Closed-form bounds for a C₂₄H₁₆ hydrocarbon with five hexagons in the Hubbard model

The molecule is C₂₄H₁₆, with the SMILES C(=Cc1cc2ccc3cccc4ccc(c1)c2c34)c1ccccc1. Its 24 carbons, numbered in that order, have one π orbital each, and the 28 bonds are 1–2–…–16, 17–18, 19–20–21–22–23–24, 1–19, 3–16, 5–17, 8–18, 12–18, 15–17 and 19–24. The Hamiltonian is H = −t Σ hᵢⱼ + U Σ nᵢ↑nᵢ↓, where hᵢⱼ = Σσ (c†ᵢσ cⱼσ + h.c.) hops along a bond. Here t = 1 and U = 2.4, so energies are in units of t.

We bracket E₀, the lowest energy of this finite lattice model with 24 π electrons, from the bond graph and its spectrum. Working figures are rounded, while bounds come from interval arithmetic.

Bounds are rounded outwards (lower ones down, upper ones up), and working figures to the nearest. Gaps and percentages come from the printed bounds, and a percentage after “at least” is rounded down.

The graph is bipartite, with the 12 atoms 1, 3, 5, 7, 9, 11, 13, 15, 18, 20, 22 and 24 on one sublattice and 12 on the other, so by Lieb's theorem the ground state has spin 0. Its adjacency matrix A has no zero eigenvalues, and the eigenvalues are ±x, where y = x² solves y¹² − 28y¹¹ + 338y¹⁰ − … + 144 = 0. So x = 2.5453, 2.1803, 2.0453, 1.8019, 1.6301, 1.2949, 1.2470, 1 (three times), 0.5009 and 0.4450. Dropping the repulsion gives E₀ ≥ −2Σx ≥ −33.382.

At half filling the repulsion equals 1.2Σ(nᵢ − 1)². Shared equally among each atom's bonds, it leaves 28 dimers, whose lowest states are singlets at w/2 − √(w²/4 + 4), with w the mean of 2.4/degree over the two ends.

degrees | bonds | w | energy ≥
2 and 2 | 9 | 6/5 | −1.4881
2 and 3 | 14 | 1 | −1.5616
3 and 3 | 5 | 4/5 | −1.6397

These add up to −43.4538, worse than dropping the repulsion. Give each atom all of its repulsion and half of each hop. Its d neighbours act as one orbital with hopping √d/2, so that star's lowest energy is 0.6 − √(0.36 + d). With 16 of degree 2 and eight of degree 3, E₀ ≥ −16×0.9363 − 8×1.2331 = −24.8456.

Langer and Mattis's bound splits H − 14.4 by spin, into two copies of Tσ + 0.6Σsᵢ(nᵢσ − ½), where Tσ is one spin's hopping and sᵢ = 2nᵢ,−σ − 1 = ±1 is conserved. With s the diagonal matrix of those signs, each is at least −½tr√(A² + 0.36 − 0.6(As + sA)). Changing sign on one sublattice reverses only the last term, so by concavity it can be dropped:
E₀ ≥ 14.4 − tr√(A² + 0.36) ≈ 14.4 − 2(2.6151 + 2.2614 + 2.1315 + 1.8992 + 1.7370 + 1.4272 + 1.3838 + 3×1.1662 + 0.7816 + 0.7470) = −22.5648, and the certified bound is E₀ ≥ −22.565.

For upper bounds, let the two spins fill the negative levels of −A with opposite staggered potentials ±Δ. At Δ = 0.4, with ω = √(x² + Δ²), each eigenvalue ±x contributes −x²/ω to the hopping energy and Δ/ω to the total staggered moment.

x | eigenvalues | ω | x²/ω | Δ/ω
2.5453 | 2 | 2.5765 | 2.5145 | 0.1552
2.1803 | 2 | 2.2167 | 2.1445 | 0.1804
2.0453 | 2 | 2.0840 | 2.0073 | 0.1919
1.8019 | 2 | 1.8458 | 1.7590 | 0.2167
1.6301 | 2 | 1.6785 | 1.5831 | 0.2383
1.2949 | 2 | 1.3553 | 1.2372 | 0.2951
1.2470 | 2 | 1.3096 | 1.1874 | 0.3054
1.0000 | 6 | 1.0770 | 0.9285 | 0.3714
0.5009 | 2 | 0.6410 | 0.3914 | 0.6240
0.4450 | 2 | 0.5984 | 0.3309 | 0.6684

The hopping energy is −31.8816, and the moment per atom is m = 0.33247. Each atom's double occupancy is (1 − mᵢ²)/4, and uneven moments only lower the total, so this spin-density wave's repulsion is at most 14.4(1 − m²) ≈ 12.8083, and E₀ ≤ −19.073. A self-consistent unrestricted determinant reaches −19.118, with |n↑ − n↓| = 0.47 (1), 0.46 (2), 0.45 (4, 16), 0.38 (6, 7, 9, 11, 13, 14), 0.33 (20, 24), 0.32 (10, 22), 0.29 (3, 21, 23), 0.26 (5, 15), 0.25 (8, 12, 17, 19) and 0.23 (18) on the atoms in brackets.

The free determinant Φ can also be mixed with Σ(nᵢ↑ − ½)(nᵢ↓ − ½)Φ. Φ's bond orders pᵢⱼ = (sign A)ᵢⱼ are 0.821 (1–2), 0.431 (1–19), 0.429 (2–3), 0.604 (3–4), 0.608 (4–5), 0.500 (5–6), 0.517 (5–17), 0.777 (6–7), 0.503 (7–8), 0.595 (8–9), 0.522 (8–18), 0.669 (9–10), 0.540 (17–18), 0.601 (19–20), 0.681 (20–21) and 0.657 (21–22) up to symmetry. Before rounding, they have Σp⁴ = 4.231 over all pairs and Σp³ = 6.419 over bonds. By Wick's theorem the new state has norm² v = (24 + 2×4.231)/16 = 2.029, and lies (33.381 + 2×6.419)/(4v) = 5.695 above Φ. This two-state mixture has about −18.981 + 2.8475 − √(2.8475² + 5.76v), and gives E₀ ≤ −20.582.

With the two-state mixture, −22.565 ≤ E₀ ≤ −20.582, a gap of 9.6% of that state's binding energy from separate atoms. A matrix-product state of bond dimension 200 reaches −21.211, so at least 31% of that gap is on the upper side. Redoing the closed-form constructions at other U, with Δ retuned (to 0, the free determinant, for U ≤ 2), gives:

U | E₀ ≥ | ≤ spin-density wave | ≤ two-state mixture | gap to the best of these
0.5 | −30.557 | −30.381 | −30.469 | 0.29%
1 | −28.069 | −27.381 | −27.717 | 1.3%
2 | −23.949 | −21.381 | −22.561 | 6.2%
4 | −18.147 | −12.868 | −12.903 | 41%
8 | −11.774 | −6.840 | 5.721 | 72%
16 | −6.631 | −3.479 | 42.499 | 91%